Certifying the spin gap of a seven-site cluster with 13 bonds in the Hubbard model

The seven sites have one orbital each, and the 13 bonds are 1–2–3–4–5–6, 1–6, 1–7, 2–6, 2–7, 3–5, 3–6, 4–7 and 5–7. The Hamiltonian is H = −t Σ hᵢⱼ + U Σ nᵢ↑nᵢ↓, where hᵢⱼ = Σσ (c†ᵢσ cⱼσ + h.c.) hops along a bond. Here t = 1 and U = 2, so energies are in units of t.

For seven electrons in this finite lattice model, E(S) is the lowest energy with total spin S. Which spin lies lowest, and by how much?

Bounds are rounded outwards (lower ones down, upper ones up, after a tiny safety margin that can shift even round values). Gaps and percentages come from the rounded numbers.

The one-electron levels are −3.75937, −1.24698, −0.63306, 0.44504, 1.09951, 1.80194 and 2.29292, so seven free electrons leave an open shell, with one in the orbital at 0.44504. Site by site, the frontier orbital is (0.23, −0.52, −0.42, −0.23, 0.52, 0.42, 0) at 0.44504. The odd ring on sites 2, 3 and 6 puts the graph outside Lieb's theorem.

S | multiplets | free electrons | E(S) ≤ (numerical eigenvector)
1/2 | 784 | −10.83 | −7.751
3/2 | 392 | −9.10 | −6.449
5/2 | 48 | −6.05 | −4.460
7/2 | 1 | 0.00 | 0.001

The trial states suggest Δ = E(3/2) − E(1/2) ≈ 1.302, but a positive lower bound on Δ needs a lower bound on E(3/2) above −7.751. We minimize ⟨H⟩ over moments for which ⟨A†B⟩ is a positive semidefinite matrix, and verify the dual solution in interval arithmetic. The sector enters as ⟨A†Z⟩ = 0 for Z = Σnᵢ − 7 and the total Sᶻ − S and S⁺, which annihilate a multiplet's top state. Moments are averaged over the symmetry (1↔4, 2↔5, 3↔6). Rung 0 draws A and B from 1, cᵢσ, nᵢ, nᵢ↑nᵢ↓, cᵢ↑cᵢ↓ and the spins Sᵢ, and each later rung adds a family, all together with adjoints, spin-rotated images and i ↔ j.

rung | added | moments | seconds | E(1/2) ≥ | E(3/2) ≥ | Δ ≥ | Δ ≤
0 | – | 159 and 159 | 0.07 | −10.776 | −8.874 | −1.123 | 4.327
1 | nᵢ↓cᵢ↑ on the 7 sites | 225 and 225 | 0.08 | −8.174 | −6.890 | 0.861 | 1.725
2 | Sᶻᵢcⱼ↑ + S⁻ᵢcⱼ↓ on the 13 bonds | 792 and 792 | 0.8 | −7.906 | −6.659 | 1.092 | 1.457
3 | Sᶻᵢcₖ↑ + S⁻ᵢcₖ↓ on the 8 pairs i, k two bonds apart | 1347 and 1347 | 3.0 | −7.832 | −6.589 | 1.162 | 1.383
4 | nᵢcⱼ↑ on the 13 bonds | 2291 and 2291 | 15 | −7.812 | −6.540 | 1.211 | 1.363
5 | c†ⱼ↓cᵢ↑cᵢ↓ on the 13 bonds | 3577 and 3577 | 38 | −7.783 | −6.496 | 1.255 | 1.334
6 | c†ᵢσ cⱼσ′ and cᵢσ cⱼσ′ on the 13 bonds | 3955 and 3955 | 56 | −7.782 | −6.483 | 1.268 | 1.333

Rung 1 is the first to prove Δ > 0, and the last bracket is 5.0% as wide as the expected gap. For the other spins, rung 0 without the condition on S⁺ gives E(S) ≥ −5.924 for all S ≥ 5/2. So the ground state is a doublet, and these bounds put every other spin at least 1.268 higher. Here the sectors are small enough for verified Cholesky factorizations of H − E. With the numerical eigenvectors they give −7.7514 ≤ E(1/2) ≤ −7.7513 and −6.4496 ≤ E(3/2) ≤ −6.4495, so 1.3017 ≤ Δ ≤ 1.3019. The differences of each rung's two lower bounds, 1.284, 1.247, 1.243, 1.272, 1.287 and 1.299 from rung 1 on, are only estimates. At rung 3, a rotation-invariant mixture with only ⟨S²⟩ ≥ 15/4 has 605 moments and gives E(3/2) ≥ −7.330, a loss of 0.741. Keeping Sᶻ = 3/2 but dropping the condition on S⁺ gives −6.589, with no loss at these digits.

Some uncertified moments at rung 6, beside the symmetry-averaged trial states', are:

moment | S = 1/2, optimum | S = 1/2, trial | S = 3/2, optimum | S = 3/2, trial
⟨Sᶻ₁⟩ | 0.020 | 0.018 | 0.200 | 0.197
⟨Sᶻ₂⟩ | 0.154 | 0.155 | 0.200 | 0.196
⟨Sᶻ₃⟩ | 0.083 | 0.083 | 0.209 | 0.209
⟨Sᶻ₇⟩ | −0.012 | −0.013 | 0.284 | 0.295
⟨h₁₂⟩ | 1.029 | 1.039 | 0.672 | 0.691
⟨h₁₆⟩ | 0.678 | 0.679 | 0.997 | 1.027
⟨h₁₇⟩ | 1.117 | 1.125 | 0.457 | 0.437
⟨h₂₃⟩ | 0.759 | 0.761 | 0.670 | 0.670
⟨h₂₆⟩ | 0.675 | 0.677 | 0.594 | 0.603
⟨h₂₇⟩ | 0.492 | 0.490 | 0.749 | 0.756
⟨h₃₆⟩ | 0.945 | 0.952 | 0.458 | 0.440
electrons per orbital at −1.24698 | 1.948 | 1.958 | 1.899 | 1.941
electrons per orbital at −0.63306 | 1.940 | 1.953 | 1.045 | 1.013
electrons per orbital at 0.44504 | 1.000 | 0.998 | 0.998 | 0.994
electrons per orbital at 1.09951 | 0.056 | 0.045 | 0.961 | 0.982
electrons per orbital at 1.80194 | 0.042 | 0.037 | 0.077 | 0.058

For other values of U the first rungs give these lower bounds on Δ.

U | E(1/2) ≤ | E(3/2) ≤ | difference | rung 1 | rung 2 | rung 3 | rung 4
−8 | −29.224 | −23.125 | 6.099 | 5.227 | 5.412 | 5.537 | 5.722
−2 | −14.588 | −12.239 | 2.349 | 2.107 | 2.180 | 2.225 | 2.287
1 | −9.208 | −7.704 | 1.504 | 1.372 | 1.444 | 1.466 | 1.485
4 | −5.359 | −4.443 | 0.916 | −0.113 | 0.397 | 0.543 | 0.592
8 | −2.826 | −2.444 | 0.382 | −0.856 | −0.129 | 0.043 | 0.071
16 | −1.568 | −1.292 | 0.276 | −0.482 | 0.062 | 0.183 | 0.189